From DQG towards DQG+T1+T2, one inequality at a time: fluoramine (H₂NF) with N–H at 1.5 Å, (4e, 4o)

The model geometry is Cs, with these bond lengths in Å: N–F 1.40; each N–H 1.03. Angles: H1–N–H2 104°, H1–N–F 103°. From there N–H1 and N–H2 are set to 1.5 Å, the pieces moving rigidly. H is the Coulomb Hamiltonian of 4 electrons in the 4 natural orbitals of a ¹A′ CASSCF/cc-pVDZ solution, with 7 inner orbitals (6 a′, 1 a″) kept full. This finite model is defined by its integrals in double precision, and its lower bounds say nothing about the continuum.

Orbitals (Cs labels; main atomic weights):
1 (a′): σ(N–H); N 2p 58%, H 1s 39%
2 (a″): σ(N–H); N 2p 54%, H 1s 45%
3 (a′): σ*(N–H); H 1s 57%, N 2p 32%
4 (a″): σ*(N–H); H 1s 54%, N 2p 44%

The determinant Φ with occupations |2200⟩ lies at −154.7926 hartree. E is H's lowest singlet eigenvalue, in millihartree (mEh) from there, and −E will be called the correlation energy. Starting from the DQG lower bound, how much does each short violated inequality of type T1 or T2 buy?

Energy bounds are rounded outwards (lower ones down, upper ones up). The gaps and percentages that follow come from the printed numbers.

⟨H⟩ is linear in the one- and two-electron density matrices (the moments), so its minimum under conditions that every state obeys is a lower bound, here certified in interval arithmetic. The minimizing moments are called the optimum. With annihilators a, occupations n = a†a and their total N, ⟨B†B⟩ ≥ 0 for any linear combination B of monomials aa (D), a†a† (Q) or a†a (G). For aaa (T1) or a†aa (T2), the three-electron terms cancel in ⟨B†B + BB†⟩ ≥ 0. The moments are spin-invariant, and obey the sum rules ⟨X(N − 4)⟩ = ⟨XS_z⟩ = 0 for X = 1 or a†a.

Full CI (12 ¹A′ functions) gives a state Ψ with the leading weights |2200⟩ 0.891, |1111⟩ 0.047, |0220⟩ 0.025, |2002⟩ 0.023, |2020⟩ 0.0075, |0202⟩ 0.0036 and occupations 1.888, 1.886, 0.120, 0.106. Ψ proves E ≤ −100.934 and is numerically exact, so a lower bound's gap to that is its own slack. DQG gives E ≥ −104.39, a gap of 3.4% of the correlation energy, and DQG+T1+T2 gives E ≥ −101.169 (0.23%, in 0.06 s). Each step below finds a few monomials that expose a violation in the last optimum, imposes the condition on all their combinations (a small block of its matrix), and minimizes again. Progress is given as a share of the way from DQG to DQG+T1+T2. Moments are uncertified, and those of the DQG optimum include the occupations 1.879, 1.885, 0.121, 0.115.

Step 1. The optimum violates T1 on orbitals 1, 2 [σ(N–H)] and 3 [σ*(N–H)]. Take B₁ = a₃↑a₂↓a₂↑ and B₂ = a₃↑a₁↓a₁↑ (braces are anticommutators).
rounded mean of | Ψ | DQG
{B₁†, B₁} = n₂↑n₂↓n₃↑ + (1−n₂↑)(1−n₂↓)(1−n₃↑) = 1 − n₂↑ − n₂↓ − n₃↑ + n₂↑n₂↓ + n₂↑n₃↑ + n₂↓n₃↑ | 0.048 | 0.052
{B₂†, B₂} = n₁↑n₁↓n₃↑ + (1−n₁↑)(1−n₁↓)(1−n₃↑) | 0.011 | −0.001
{B₁†, B₂} = [n₃↑ + (1−n₃↑)]a†₂↑a†₂↓a₁↓a₁↑ = a†₂↑a†₂↓a₁↓a₁↑ | 0.023 | 0.022
The last column's −0.001 for B₂ is already impossible, and the cross term makes it worse. For B = B₁ − 2B₂, ⟨B†B + BB†⟩ = 0.052 − 4×0.001 − 4×0.022 = −0.040, against 0.000 in Ψ. Then E ≥ −103.66, up by 0.73, and 23% of the way.

Step 2. The optimum violates T2 on orbitals 1, 2 [σ(N–H)] and 3, 4 [σ*(N–H)]. Take B₁ = a†₂↓a₄↓a₁↑ and B₂ = a†₁↓a₃↓a₁↑.
rounded mean of | Ψ | after step 1
{B₁†, B₁} = n₁↑(1−n₂↓)n₄↓ + (1−n₁↑)n₂↓(1−n₄↓) = n₂↓ − n₁↑n₂↓ + n₁↑n₄↓ − n₂↓n₄↓ | 0.0484 | 0.0544
{B₂†, B₂} = n₁↑(1−n₁↓)n₃↓ + (1−n₁↑)n₁↓(1−n₃↓) | 0.0271 | 0.0237
{B₁†, B₂} = −[n₁↑ + (1−n₁↑)]a†₁↓a†₄↓a₃↓a₂↓ = −a†₁↓a†₄↓a₃↓a₂↓ | −0.0356 | −0.0395
In the last column the cross term's size exceeds the Cauchy–Schwarz limit √(0.0544×0.0237) = 0.0359. For B = 2B₁ + 3B₂, ⟨B†B + BB†⟩ = 4×0.0544 + 9×0.0237 − 12×0.0395 = −0.0431, against 0.0103 in Ψ. Then E ≥ −103.16, up by 0.50, and 38% of the way.

Step 3. The optimum violates T2 on orbitals 1, 2 [σ(N–H)] and 3, 4 [σ*(N–H)]. Take B₁ = a†₂↓a₄↓a₁↑ and B₂ = a†₂↓a₃↓a₂↑.
rounded mean of | Ψ | after step 2
{B₁†, B₁} = n₁↑(1−n₂↓)n₄↓ + (1−n₁↑)n₂↓(1−n₄↓) = n₂↓ − n₁↑n₂↓ + n₁↑n₄↓ − n₂↓n₄↓ | 0.0484 | 0.0519
{B₂†, B₂} = n₂↑(1−n₂↓)n₃↓ + (1−n₂↑)n₂↓(1−n₃↓) | 0.0203 | 0.0138
{B₁†, B₂} = [(1−n₂↓) + n₂↓]a†₁↑a†₄↓a₃↓a₂↑ = a†₁↑a†₄↓a₃↓a₂↑ | 0.0308 | 0.0306
In the last column the cross term's size exceeds the Cauchy–Schwarz limit √(0.0519×0.0138) = 0.0268. For B = B₁ − 2B₂, ⟨B†B + BB†⟩ = 0.0519 + 4×0.0138 − 4×0.0306 = −0.0153, against 0.0064 in Ψ. Then E ≥ −103.05, up by 0.11, and 42% of the way.

Step 4. The optimum violates T1 on orbitals 1, 2 [σ(N–H)] and 4 [σ*(N–H)]. Take B₁ = a₄↑a₂↑a₁↓ and B₂ = a₄↓a₂↑a₁↑.
rounded mean of | Ψ | after step 3
{B₁†, B₁} = n₁↓n₂↑n₄↑ + (1−n₁↓)(1−n₂↑)(1−n₄↑) = 1 − n₁↓ − n₂↑ − n₄↑ + n₁↓n₂↑ + n₁↓n₄↑ + n₂↑n₄↑ | 0.0198 | 0.0155
{B₂†, B₂} = n₁↑n₂↑n₄↓ + (1−n₁↑)(1−n₂↑)(1−n₄↓) | 0.0005 | 0.0001
{B₁†, B₂} = [n₂↑ + (1−n₂↑)]a†₁↓a†₄↑a₄↓a₁↑ = a†₁↓a†₄↑a₄↓a₁↑ | 0.0031 | 0.0058
In the last column the cross term's size exceeds the Cauchy–Schwarz limit √(0.0155×0.0001) = 0.0012. For B = B₁ − 2B₂, ⟨B†B + BB†⟩ = 0.0155 + 4×0.0001 − 4×0.0058 = −0.0073, against 0.0094 in Ψ. Then E ≥ −102.92, up by 0.13, and 46% of the way.

Step 5. The optimum violates T1 on orbitals 1, 2 [σ(N–H)] and 3, 4 [σ*(N–H)]. Take B₁ = a₄↓a₄↑a₁↑ and B₂ = a₄↑a₃↑a₂↓.
rounded mean of | Ψ | after step 4
{B₁†, B₁} = n₁↑n₄↑n₄↓ + (1−n₁↑)(1−n₄↑)(1−n₄↓) = 1 − n₁↑ − n₄↑ − n₄↓ + n₁↑n₄↑ + n₁↑n₄↓ + n₄↑n₄↓ | 0.0479 | 0.0525
{B₂†, B₂} = n₂↓n₃↑n₄↑ + (1−n₂↓)(1−n₃↑)(1−n₄↑) | 0.0005 | −0.0001
{B₁†, B₂} = −[n₄↑ + (1−n₄↑)]a†₁↑a†₄↓a₃↑a₂↓ = −a†₁↑a†₄↓a₃↑a₂↓ | −0.0048 | −0.0097
The last column's −0.0001 for B₂ is already impossible, and the cross term makes it worse. For B = B₁ + 4B₂, ⟨B†B + BB†⟩ = 0.0525 − 16×0.0001 − 8×0.0097 = −0.0267, against 0.0175 in Ψ. Then E ≥ −102.75, up by 0.17, and 51% of the way.

Step 6. The optimum violates T1 on orbitals 1, 2 [σ(N–H)] and 3, 4 [σ*(N–H)]. Take B₁ = a₃↑a₂↓a₂↑ and B₂ = a₄↑a₂↓a₁↑.
rounded mean of | Ψ | after step 5
{B₁†, B₁} = n₂↑n₂↓n₃↑ + (1−n₂↑)(1−n₂↓)(1−n₃↑) = 1 − n₂↑ − n₂↓ − n₃↑ + n₂↑n₂↓ + n₂↑n₃↑ + n₂↓n₃↑ | 0.0479 | 0.0513
{B₂†, B₂} = n₁↑n₂↓n₄↑ + (1−n₁↑)(1−n₂↓)(1−n₄↑) | 0.0265 | 0.0249
{B₁†, B₂} = [n₂↓ + (1−n₂↓)]a†₂↑a†₃↑a₄↑a₁↑ = a†₂↑a†₃↑a₄↑a₁↑ | 0.0356 | 0.0375
In the last column the cross term's size exceeds the Cauchy–Schwarz limit √(0.0513×0.0249) = 0.0357. For B = 2B₁ − 3B₂, ⟨B†B + BB†⟩ = 4×0.0513 + 9×0.0249 − 12×0.0375 = −0.0207, against 0.0029 in Ψ. Then E ≥ −102.55, up by 0.20, and 57% of the way.

Step 7. The optimum violates T1 on orbitals 1 [σ(N–H)] and 3, 4 [σ*(N–H)]. Take B₁ = a₄↓a₄↑a₁↑ and B₂ = a₃↓a₃↑a₁↑.
rounded mean of | Ψ | after step 6
{B₁†, B₁} = n₁↑n₄↑n₄↓ + (1−n₁↑)(1−n₄↑)(1−n₄↓) = 1 − n₁↑ − n₄↑ − n₄↓ + n₁↑n₄↑ + n₁↑n₄↓ + n₄↑n₄↓ | 0.0479 | 0.0520
{B₂†, B₂} = n₁↑n₃↑n₃↓ + (1−n₁↑)(1−n₃↑)(1−n₃↓) | 0.0112 | 0.0109
{B₁†, B₂} = [n₁↑ + (1−n₁↑)]a†₄↑a†₄↓a₃↓a₃↑ = a†₄↑a†₄↓a₃↓a₃↑ | 0.0226 | 0.0252
In the last column the cross term's size exceeds the Cauchy–Schwarz limit √(0.0520×0.0109) = 0.0238. For B = B₁ − 2B₂, ⟨B†B + BB†⟩ = 0.0520 + 4×0.0109 − 4×0.0252 = −0.0052, against 0.0023 in Ψ. Then E ≥ −102.51, up by 0.04, and 58% of the way.

Step 8. The optimum violates T1 on orbitals 1, 2 [σ(N–H)] and 3, 4 [σ*(N–H)]. Take B₁ = a₃↓a₃↑a₂↑, B₂ = a₄↓a₄↑a₂↑ and B₃ = a₃↓a₂↑a₁↑.
rounded mean of | Ψ | after step 7
{B₁†, B₁} = n₂↑n₃↑n₃↓ + (1−n₂↑)(1−n₃↑)(1−n₃↓) = 1 − n₂↑ − n₃↑ − n₃↓ + n₂↑n₃↑ + n₂↑n₃↓ + n₃↑n₃↓ | 0.0479 | 0.0541
{B₂†, B₂} = n₂↑n₄↑n₄↓ + (1−n₂↑)(1−n₄↑)(1−n₄↓) | 0.0112 | 0.0121
{B₃†, B₃} = n₁↑n₂↑n₃↓ + (1−n₁↑)(1−n₂↑)(1−n₃↓) | 0.0005 | 0.0004
{B₁†, B₂} = [n₂↑ + (1−n₂↑)]a†₃↑a†₃↓a₄↓a₄↑ = a†₃↑a†₃↓a₄↓a₄↑ | 0.0226 | 0.0257
{B₁†, B₃} = −[n₂↑n₃↓ − (1−n₂↑)(1−n₃↓)]a†₃↑a₁↑ = (1 − n₂↑ − n₃↓)a†₃↑a₁↑ | −0.0009 | −0.0006
{B₂†, B₃} = −[n₂↑ + (1−n₂↑)]a†₄↑a†₄↓a₃↓a₁↑ = −a†₄↑a†₄↓a₃↓a₁↑ | −0.0005 | −0.0026
For B = B₁ − 2B₂ − 2B₃, the last column gives ⟨B†B + BB†⟩ = 0.0541 + 4×0.0121 + 4×0.0004 − 4×0.0257 + 4×0.0006 − 8×0.0026 = −0.0171, against 0.0039 in Ψ. Then E ≥ −102.42, up by 0.09, and 61% of the way.

Some later steps, taken in the same way:
step | type | the block's lowest eigenvalue | E ≥ | of the way | gap over −E
10 | T1 | −0.00084 | −102.31 | 65% | 1.4%
15 | T1 | −0.00049 | −102.10 | 71% | 1.2%
20 | T1 | −0.00017 | −101.95 | 76% | 1.0%
30 | T1 | −0.000082 | −101.67 | 84% | 0.73%
40 | T1 | −0.000029 | −101.63 | 86% | 0.69%

At step 10, withdrawing the block of step 1, 2, 3, 4, 5, 6, 7 or 8 would cost 0.05, under 0.01, under 0.01, 0.40, under 0.01, 0.22, under 0.01 or 0.06 mEh. After step 40, the whole matrices still have an eigenvalue of −0.00019 in T1 and −0.0014 in T2.